The 4fσ level of FHe¹⁰⁺ at R = 1.5 bohr

An electron in ℝ³ has H = −½Δ − 9/r_A − 2/r_B in atomic units, with A and B fixed 1.5 apart. In ξ = (r_A+r_B)/1.5 and η = (r_B−r_A)/1.5, 4fσ has axial angular momentum m = 0, no node in ξ and 3 nodes in η. We enclose the 4fσ eigenvalue E.

Bounds are rounded outwards (lower ones down, upper ones up). Gaps and percentages come from the printed numbers, unless stated otherwise.

At R = 0 the level is the 4f state of charge 11, at −121/32. 1sσ, 2pσ, 3dσ and 4fσ never cross, so at large R they end at −81/2 (n = 1 on A), −81/8 (n = 2 on A), −9/2 (n = 3 on A) and −81/32 (n = 4 on A), 4fσ with parabolic numbers n₁ = 0, n₂ = 3.

With E = −(8/9)p², 2r_Ar_B(H−E) splits into
X = −∂(ξ²−1)∂ + p²(ξ²−1) − 16.5ξ on ξ > 1 and Y = −∂(1−η²)∂ + p²(1−η²) − 10.5η on |η| < 1.
Let α be X's lowest eigenvalue, and β Y's fourth. Both grow with p, and they cancel at the p of 4fσ. So any p and λ with α ≥ λ ≥ −β prove E ≥ −(8/9)p², and the reverse inequalities prove the reverse.

For a lower bound take p = 2.29 and λ = −15.6, and put ν = 16.5/2p = 825/229 and x = 4.58(ξ−1). Expand in Laguerre functions, f = e^(−x/2) Σ cₖLₖ(x). X is the diagonal 9.16(k+1/2) − ν(ν−1) − 16.5, plus D†D with D = x d/dx + x/2 − 596/229. D†D is a sum of squares that link neighbouring k. Dropping the squares that reach k ≥ 3 can only lower X + 15.6. It leaves a diagonal tail ≥ 21.7 and this form, exact in the proof and rounded here:
−5.696c₀² + 3.464c₁² + 12.62c₂² + (2.603c₀ + c₁)² + (1.603c₁ + 2c₂)².
Gaussian elimination, here and below on the exact form, gives the pivots 1.08 (c₀), 0.745 (c₁), 2.83 (c₂). Each negative one counts an eigenvalue under λ, and with no negative pivot, α ≥ −15.6.

On series Σ (2l+1)uₗPₗ(η) of Legendre polynomials, Y − 15.6 has the form Σ [(2l+1)(l²+l−26.1)uₗ² + 10.5(l+1)(uₗ−uₗ₊₁)² + 5.2441(l+1)(l+2)(uₗ−uₗ₊₂)²/(2l+3)]. Dropping the squares that reach l ≥ 7 leaves a tail ≥ 29.9 and this symmetric 7×7 band matrix:
l | diagonal | to l+1 | to l+2 | pivot
0 | −12.10 | −10.5 | −3.496 | −12.1
1 | −34.51 | −21 | −6.293 | −25.4
2 | −35.51 | −31.5 | −8.990 | −21.8
3 | −7.254 | −42 | −11.65 | 27.9
4 | 62.89 | −52.5 | −14.30 | 32.5
5 | 170.1 | −63 | – | 33.5
6 | 284.0 | – | – | 26.1
With 3 negative pivots, β ≥ 15.6 and E ≥ −(8/9)(2.29)² ≥ −4.662.

For an upper bound keep every square, but set the coefficients with k ≥ 3 or l ≥ 7 to zero, which can only raise α and β. At p = 2.27, λ = −15.68 and ν = 825/227, X + 15.68 gives
−5.854c₀² + 3.226c₁² + 12.31c₂² + (2.634c₀ + c₁)² + (1.634c₁ + 2c₂)² + (0.6344c₂)²,
which is about −2.1 at (c₀, c₁, c₂) = (11, −5, 1), so α < −15.68. Y − 15.68 gives Σ [(2l+1)(l²+l−26.18)uₗ² + 10.5(l+1)(uₗ−uₗ₊₁)² + 5.1529(l+1)(l+2)(uₗ−uₗ₊₂)²/(2l+3)]:
l | diagonal | to l+1 | to l+2 | pivot
0 | −12.24 | −10.5 | −3.435 | −12.2
1 | −34.86 | −21 | −6.183 | −25.9
2 | −36.13 | −31.5 | −8.834 | −22.6
3 | −8.126 | −42 | −11.45 | 26.1
4 | 61.77 | −52.5 | −14.05 | 27.6
5 | 185.6 | −63 | – | 21.3
6 | 375.5 | – | – | −70.9
With 4 negative pivots, β < 15.68 and E < −4.580.

Keeping N Laguerre and L Legendre terms, and tuning p, gives these bounds on E. The spreads are the distances between the two bounds on α, and on β, at the true p.
N | L | α spread | β spread | lower | upper | gap/(−E) | time
0 | 0 | – | – | −50.7 | none | – | 5 ms
2 | 5 | 0.5 | 2 | −5.44 | −4.26 | 26% | 7 ms
3 | 7 | 0.002 | 0.09 | −4.646 | −4.596 | 1.1% | 10 ms
3 | 9 | 0.002 | 0.0003 | −4.6016 | −4.6003 | 0.028% | 10 ms
4 | 11 | 3×10⁻⁶ | 3×10⁻⁷ | −4.6006410 | −4.6006393 | 3.7×10⁻⁵% | 10 ms
5 | 11 | 4×10⁻⁸ | 3×10⁻⁷ | −4.60064003 | −4.60063988 | 3.3×10⁻⁶% | 10 ms
The first row, with no squares, solves 2p + 8.25/p − 68.0625/p² = 15. With long cuts but one whole group of squares omitted, the bound is −14.1 without 10.5(1−η) (206% too low), −6.82 without D†D (48% too low) and −6.80 without p²(1−η²) (48% too low).

Uncertified, the eigenfunctions of X and Y for 4fσ have ⟨ξ⟩ = 1.470, ⟨ξ²⟩ = 2.328, ⟨η⟩ = −0.226 and ⟨η²⟩ = 0.537. So ⟨1/r_A⟩ = (4/3)(1.470 − 0.226)/(2.328 − 0.537) = 0.926, ⟨1/r_B⟩ = (4/3)(1.470 + 0.226)/(2.328 − 0.537) = 1.26. Their unrounded values give ⟨−½Δ⟩ = 6.26 and, by the virial theorem, dE/dR = −1.1.

Going through the components of 4f, cuts that reach a gap of 0.01% before rounding give:
level | ξ, η nodes | p | N | L | E
4fσ | 0, 3 | 2.3 | 4 | 9 | [−4.6008, −4.6006]
4fπ | 0, 2 | 2.1 | 3 | 8 | [−3.9652, −3.9648]
4fδ | 0, 1 | 2.0 | 3 | 7 | [−3.6324, −3.6322]
4fφ | 0, 0 | 2.0 | 3 | 6 | [−3.4393, −3.4392]
This proves 4fσ < 4fπ < 4fδ < 4fφ.